3-state Potts model on the stuffed honeycomb lattice, with J₁, J₁′, J₂ and J₃

The infinite stuffed honeycomb lattice consists of the integer points (x, y), of type A where x − y is divisible by 3 and B elsewhere, with metric R² = x² + xy + y². Each site has one of 3 colours s, and H = Σ J δ(sᵢ, sⱼ), counting each pair once, with couplings labelled by symmetry class.

class | R² | example | pairs per site
1 | 1 | (0,0) to (1,0), A–B | 2
1′ | 1 | (1,0) to (0,1), B–B | 1
2 | 3 | (2,0) to (0,1), B–B | 2
3 | 4 | (0,0) to (2,0), A–B | 2

Bound the ground-state energy per site, E₀, for (J₁, J₁′, J₂, J₃) = (−5, 2, 4, −2), (6, 3, 1, −2), (4, −4, 1, −1) and (5, 1, 1, 1).

With spatial averages P = ⟨δ(sᵢ, sⱼ)⟩, the energy per site is E = 2J₁P₁ + J₁′P₁′ + 2J₂P₂ + 2J₃P₃. An inequality that holds in every state of a small cluster can be averaged over all the cluster's symmetry images. That makes it a linear constraint on these moments in any configuration, periodic or not. Below, a, b, c, … are the values on a cluster's sites, in order, and brackets give the classes of their pairs. Each step adds a constraint that the last optimum violates, and minimizes E again. The steps were picked from a wider search, with the final certificate known.

For (−5, 2, 4, −2), E = −10P₁ + 2P₁′ + 8P₂ − 4P₃. Term by term, E ≥ −14 at the moments (P₁, P₁′, P₂, P₃) = (1, 0, 0, 1).
On the triangle a (−1,0), b (0,0), c (0,1) [ab, bc in class 1; ac in 2], weights 1, −1, 1 give ⟨Σ N²⟩ = 3 − 4P₁ + 2P₂ ≥ 1, or L₁ = 1 − 2P₁ + P₂ ≥ 0. Here N is the total weight of the sites of one colour, and 3 integers with a given sum have the least Σ N² when as equal as possible. It was −1 at the last optimum; now linear programming gives E ≥ −9 at (1/2, 0, 0, 1).
On the right triangle a (0,0), b (2,0), c (0,1) [ac in 1; bc in 2; ab in 3], weights −1, 1, 1 give ⟨Σ N²⟩ = 3 − 2P₁ + 2P₂ − 2P₃ ≥ 1, or L₂ = 1 − P₁ + P₂ − P₃ ≥ 0. It was −1/2; now E ≥ −7 at (1/2, 0, 0, 1/2).
On the centred triangle a (1,−1), b (−1,0), c (0,0), d (0,1) [ac, bc, cd in 1; ab, ad, bd in 2], weights 1, 1, −1, 1 give ⟨Σ N²⟩ = 4 − 6P₁ + 6P₂ ≥ 1+1, or L₃ = 1 − 3P₁ + 3P₂ ≥ 0. It was −1/2; now E ≥ −20/3 at (2/3, 0, 1/3, 2/3).
On (0,0), (1,0), (2,0) [ab in 1; bc in 1′; ac in 3], weights −1, 1, 1 give ⟨Σ N²⟩ = 3 − 2P₁ + 2P₁′ − 2P₃ ≥ 1, or L₄ = 1 − P₁ + P₁′ − P₃ ≥ 0. It was −1/3; now E ≥ −6 at (2/3, 1/3, 1/3, 2/3).
On a (1,−1), b (0,0), c (1,0), d (2,0), e (0,1) [ab, bc, be in 1; ac, cd, ce in 1′; ad, ae, de in 2; bd in 3], weights 1, −2, 1, 1, 1 give ⟨Σ N²⟩ = 8 − 12P₁ + 6P₁′ + 6P₂ − 4P₃ ≥ 1+1, or L₅ = 3 − 6P₁ + 3P₁′ + 3P₂ − 2P₃ ≥ 0. It was −1/3; now E ≥ −52/9 at (2/3, 4/9, 1/3, 2/3).
The certificate is E + 52/9 = (8/3)L₂ + (10/9)L₃ + (2/3)L₅, in which no term is negative. From above, a search of periodic cells suggests colour 1 at (2,1); colour 2 at (0,1); otherwise colour 3, with periods (3,0), (0,3) (9-site √3×√3 cell). Per cell 12 of 18, 4 of 9, 6 of 18 and 12 of 18 pairs are alike, which matches the optimum, so E₀ = −52/9.
Relative to the ordering energy (a uniformly random configuration’s energy minus this one’s), −4/3 + 52/9 = 40/9, the gap went 185%, 73%, 28%, 20%, 5.0%, 0, and dropping one constraint reopens it to 20% (L₂), 13% (L₃) or 5.0% (L₅). For general couplings the multipliers are −2J₁ − J₁′ − 2J₂ on L₁, (−2J₁′ − 6J₃)/3 on L₂, (6J₁ + 2J₁′ + 12J₂ + 6J₃)/9 on L₃ and J₁′/3 on L₅. Varying J₃ alone, the proof holds for −11/3 ≤ J₃ ≤ −2/3.

For (6, 3, 1, −2), E = 12P₁ + 3P₁′ + 2P₂ − 4P₃. With L₁ to L₅, E ≥ −4 at (0, 0, 0, 1).
On the rhombus a (0,0), b (1,0), c (−1,1), d (0,1) [ab, ac, ad in 1; bd, cd in 1′; bc in 2], unit weights give ⟨Σ N²⟩ = 4 + 6P₁ + 4P₁′ + 2P₂ ≥ 4+1+1, or L₆ = −1 + 3P₁ + 2P₁′ + P₂ ≥ 0. It was −1; now E ≥ −5/2 at (0, 1/2, 0, 1).
On the sites of L₄, weights 1, 1, −1 give ⟨Σ N²⟩ = 3 + 2P₁ − 2P₁′ − 2P₃ ≥ 1, or L₇ = 1 + P₁ − P₁′ − P₃ ≥ 0. It was −1/2; now E ≥ −2 at (0, 0, 1, 1).
On the sites of L₂, weights 1, −1, 1 give ⟨Σ N²⟩ = 3 + 2P₁ − 2P₂ − 2P₃ ≥ 1, or L₈ = 1 + P₁ − P₂ − P₃ ≥ 0. It was −1; now E ≥ −7/6 at (1/6, 1/6, 1/6, 1).
The certificate is E + 7/6 = (17/6)L₆ + (8/3)L₇ + (5/6)L₈ + (1/2)(1 − P₃). Take colour 1 at (0,0), (2,0), (0,2); colour 2 at (0,1), (2,1), (0,3); otherwise colour 3, with periods (2,2), (−2,4) (12-site 2×2 cell). Per cell 4 of 24, 2 of 12, 4 of 24 and 24 of 24 pairs are alike, which matches the optimum, so E₀ = −7/6.
Relative to the ordering energy, 13/3 + 7/6 = 11/2, the gap went 52%, 24%, 15%, 0, and dropping one constraint reopens it to 52% (L₆), 24% (L₇) or 15% (L₈). As P₁ = 1/6 + (1/6)L₆ + (1/3)L₇ + (1/6)L₈ − (1/2)(1 − P₃), any configuration within ε of E₀ has 1/6 − ε ≤ P₁ ≤ 1/6 + (1/5)ε.

For (4, −4, 1, −1), E = 8P₁ − 4P₁′ + 2P₂ − 2P₃. With L₁ to L₈, E ≥ −4 at (0, 1, 0, 0).
On (1,0), (2,0), (0,1) [ab, ac in 1′; bc in 2], weights −1, 1, 1 give ⟨Σ N²⟩ = 3 − 4P₁′ + 2P₂ ≥ 1, or L₉ = 1 − 2P₁′ + P₂ ≥ 0. It was −1; now E ≥ −3 at (0, 1/2, 0, 1/2).
On the sites of L₃, unit weights give ⟨Σ N²⟩ = 4 + 6P₁ + 6P₂ ≥ 4+1+1, or L₁₀ = −1 + 3P₁ + 3P₂ ≥ 0. It was −1; now E ≥ −8/3 at (0, 2/3, 1/3, 1/3).
The certificate is E + 8/3 = 2L₇ + L₉ + (1/3)L₁₀ + 5P₁. Take colour 1 where x − y ≡ 0, 4, 5 mod 9; colour 2 for 3, 7, 8; otherwise colour 3 (9-site cell). Per cell 0 of 18, 6 of 9, 6 of 18 and 6 of 18 pairs are alike, which matches the optimum, so E₀ = −8/3.
Relative to the ordering energy, 4/3 + 8/3 = 4, the gap went 33%, 8.3%, 0, and dropping one constraint reopens it to 17% (L₇), 17% (L₉) or 8.3% (L₁₀). The simpler choice of colour 1 where x − y ≡ 1, 2 mod 6; colour 2 for 0, 3; otherwise colour 3 (6-site cell) has moments (0, 2/3, 1/3, 0), so the certificate's nonzero term is L₇ = 1/3, and it lies 2·(1/3) = 2/3 above the lower bound.

For (5, 1, 1, 1), E = 10P₁ + P₁′ + 2P₂ + 2P₃. With L₁ to L₁₀, E ≥ 1 at (0, 1/3, 1/3, 0).
The certificate is E − 1 = (1/2)L₆ + (1/2)L₁₀ + 7P₁ + 2P₃. Take colour 1 where x − y ≡ 1, 5 mod 6; colour 2 for 2, 4; otherwise colour 3 (6-site cell). Per cell 0 of 12, 2 of 6, 4 of 12 and 0 of 12 pairs are alike, which matches the optimum, so E₀ = 1.
Relative to the ordering energy, 5 − 1 = 4, dropping one constraint reopens the gap to 8.3% (L₆) or 13% (L₁₀). For general couplings the multipliers are J₁′/2 on L₆, (4J₂ − J₁′)/6 on L₁₀, 2J₁ − J₁′ − 2J₂ on P₁ and 2J₃ on P₃. Varying J₃ alone, the proof holds for J₃ ≥ 0.

The searches whose results were kept took 0.3 s.